Moment hierarchy for the spin-1/2 Heisenberg model on the pendant-spin honeycomb lattice, J = (1, 1)

Spins 1/2 sit on the infinite honeycomb lattice with one extra site hanging from every site. Its 2D cell has four sites (A1, A2, B1, B2), and A2(−1,0) is A2 shifted by (−1,0) cells. Each cell's five bonds form two symmetry classes:
class 1, J₁ = 1: A1–A2, A1–A2(−1,0), A1–A2(0,−1) (making a connected net)
class 2, J₂ = 1: A1–B2, A2–B1 (to the pendant sites, making dimers)
H = Σ J Sᵢ·Sⱼ counts each bond once, with ħ = 1. Bound the ground-state energy per site, e.

Bounds and proved ranges are rounded outwards (lower ends down, upper ends up), and a tiny safety margin can shift even round values. Gaps and percentages come from the printed numbers.

Let c₁, c₂ be the means of ⟨S·S⟩ over each class. Then e = 0.75 c₁ + 0.5 c₂. Squares give a first bound. Their four-spin terms cancel by S×S = iS, and an unbonded pair is given its extreme S·S.
Let S be A1's spin, and L₁ the sum over A2, A2(−1,0), A2(0,−1) and L₂ the spin of B2. For U = −1.87 S − 0.21 L₁ − 0.5 L₂ + iS×(0.41 L₁ + L₂) and V = 0.93 + S·(0.41 L₁ + L₂),
  0 ≤ U†·U + V² = 3.487575 + 2.7411 S·L₁ + 5.47 S·L₂ + 0.170175 L₁² + 0.825 L₁·L₂ + L₂².
On average S·L₁ = 3c₁, S·L₂ = c₂, L₁² ≤ 3.75, L₁·L₂ ≤ 0.75 and L₂² = 0.75, so 8.2233 c₁ + 5.47 c₂ ≥ −879117/160000.
Multiplying by 0.0912 gives e ≥ −0.5011 + R, with the remainder R = 0.00004 c₁ + 0.00114 c₂ (rounded away from zero). Since c₁ ≥ −3/4 and c₂ ≥ −3/4, R ≥ −0.00089. So e ≥ −0.5020.

Any state bounds e from above. These repeat a unit along the given cell vectors, perhaps with commuting or disjoint gates on top, so that interval arithmetic can evaluate them on the infinite lattice.
optimized unit | repeated by | e ≤
four unentangled spins | (1,0) (0,1) | −0.3125 + 10⁻⁶
four spins with 5 commuting gates exp(−iθSᶻSᶻ), one a bond, in local axes | (1,0) (0,1) | −0.4329
one 12-site cluster | (1,1) (1,−2) | −0.4344
one 12-site cluster joined by three 4-site gates | (1,1) (1,−2) | −0.4513

The matrix ⟨P†Q⟩ over any list of operators is positive semidefinite in every state. A ground state averaged over symmetries keeps its energy, so entries can be equated under translations and 12 point operations, and many vanish or coincide by spin symmetries and time reversal. Optimizing over the remaining entries, or moments, is a semidefinite program, whose dual certificate is verified in interval arithmetic. Lists are centred on A1 and B1, with 1 included, and reach is the sum of an operator's sites' distances from the centre, in bonds. For example, with A1, A2, B2 as sites 0 to 2, the matrix's real part, summed over components, includes
P \ Q | S₀ | S₁ | S₂ | iS₀×S₁ | iS₀×S₂
S₀ | 3/4 | c₁ | c₂ | −c₁ | −c₂
S₁ | c₁ | 3/4 | ⟨S₁·S₂⟩ | c₁ | 0
S₂ | c₂ | ⟨S₁·S₂⟩ | 3/4 | 0 | c₂
iS₀×S₁ | −c₁ | c₁ | 0 | 3/8 − (1/2)c₁ | (1/2)⟨S₁·S₂⟩
iS₀×S₂ | −c₂ | 0 | c₂ | (1/2)⟨S₁·S₂⟩ | 3/8 − (1/2)c₂

rung | operators added (how many at each centre) | moments | e ≥ | relative gap to −0.4513 | uncertified c₁, c₂ | seconds
1 | Sᵢ to reach 1 (5+2) | 4 | −0.9376 | 108% | −0.75, −0.75 | <0.1
2 | Sᵢ to reach 6 (110+77) | 101 | −0.9376 | 108% | −0.75, −0.75 | 0.1
3 | Sᵢ·Sⱼ on bonds to reach 9 (88+55) | 189 | −0.6365 | 41% | −0.46, −0.58 | 0.3
4 | Sᵢ×Sⱼ on bonds to reach 7 (55+31) | 297 | −0.4700 | 4.1% | −0.28, −0.52 | 0.6
5 | rank-2 SᵢSⱼ on bonds to reach 9 (88+55) | 365 | −0.4700 | 4.1% | −0.28, −0.52 | 0.8
6 | products of spins two steps apart to reach 4 (135+45) | 1038 | −0.4658 | 3.2% | −0.26, −0.54 | 2
7 | three-spin products to reach 3 (60+12) | 1390 | −0.4623 | 2.4% | −0.25, −0.55 | 3
8 | Sᵢ to reach 7 (149+110); Sᵢ·Sⱼ on bonds to reach 15 (229+175); Sᵢ×Sⱼ on bonds to reach 13 (175+127); rank-2 SᵢSⱼ on bonds to reach 15 (229+175); products of spins two steps apart to reach 6 (288+135); three-spin products to reach 5 (96+24) | 3391 | −0.4613 | 2.2% | −0.25, −0.55 | 56
Rank 2 is the symmetric traceless part of the tensor product, and pairs two steps apart get all three products. Three-spin products live on connected triples, as Sᵢ(Sⱼ·Sₖ) and Sᵢ·(Sⱼ×Sₖ). The levels of a two-arm star require c₁ + c₂ ≥ −1, but rungs 1, 2 and 3 have −1.50, −1.50 and −1.04. Rung 4 has −0.80.

Starting from rung 7's −0.4623, each group of operators is either dropped or extended by one shell, and the extensions' gains were used to choose rung 8:
operators | e ≥ if dropped | next reach (how many) | moments | e ≥ if extended
Sᵢ | −0.4663 | 7 (149+110) | 1558 | −0.4622
Sᵢ·Sⱼ on bonds | −0.4624 | 11 (127+88) | 1483 | −0.4623
Sᵢ×Sⱼ on bonds | −0.4672 | 9 (88+55) | 1390 | −0.4620
rank-2 SᵢSⱼ on bonds | −0.4623 | 11 (127+88) | 1668 | −0.4623
products of spins two steps apart | −0.4639 | 6 (288+135) | 1855 | −0.4619
three-spin products | −0.4658 | 5 (96+24) | 1693 | −0.4620
Dropping Sᵢ×Sⱼ on bonds costs most, 0.0049 or 45% of that rung's gap. Adding Sᵢ·Sⱼ on bonds gained 0.3011 at first, but only 0.0001 of that is lost by dropping them now.

Rung 8 raises the −0.5020 worked out above to −0.4613, with a separate certificate that isn't printed. So −0.4613 ≤ e ≤ −0.4513, which is 0.1388 to 0.1488 below the unentangled state's −0.3125. Quantum Monte Carlo on 896 sites at temperature 1/40 gives an uncertified −0.4552 ± 0.0001, 61% of the way from the lower bound to the upper. Minimizing and maximizing a mean under rung 7 and e ≤ −0.4513 bounds it too.
symmetry-averaged mean | rung 8, uncertified | best trial state | proved range
c₁ | −0.249 | −0.224 | −0.319 to −0.161
c₂ | −0.549 | −0.566 | −0.661 to −0.424
S·S on A1–B1 (2 steps) | 0.187 | not run | 0.131 to 0.225
S·S on A1–A1(1,0) (2 steps) | 0.117 | not run | 0.028 to 0.190
S·S on A1–A2(1,−1) (3 steps) | −0.101 | not run | −0.213 to 0.026
S·S on A1–B2(1,0) (3 steps) | −0.132 | not run | −0.225 to −0.021
S·S on A1–B1(1,−1) (4 steps) | 0.114 | not run | not run

At other values of J₂, rung 7 and a state with commuting gates, its repeating unit and angles chosen afresh for each row, give these bounds, beside the rung's uncertified means:
J₂ | e ≥ | e ≤ | relative gap | c₁ | c₂ | S·S on A1–B1
0.25 | −0.3077 | −0.2894 | 6.3% | −0.37 | −0.27 | 0.21
0.5 | −0.3475 | −0.3283 | 5.8% | −0.34 | −0.37 | 0.22
0.75 | −0.3992 | −0.3761 | 6.1% | −0.30 | −0.46 | 0.21
1.25 | −0.5356 | −0.4988 | 7.4% | −0.20 | −0.62 | 0.16
1.5 | −0.6164 | −0.5738 | 7.4% | −0.15 | −0.67 | 0.13
2 | −0.7891 | −0.7499 | 5.2% | −0.11 | −0.71 | 0.10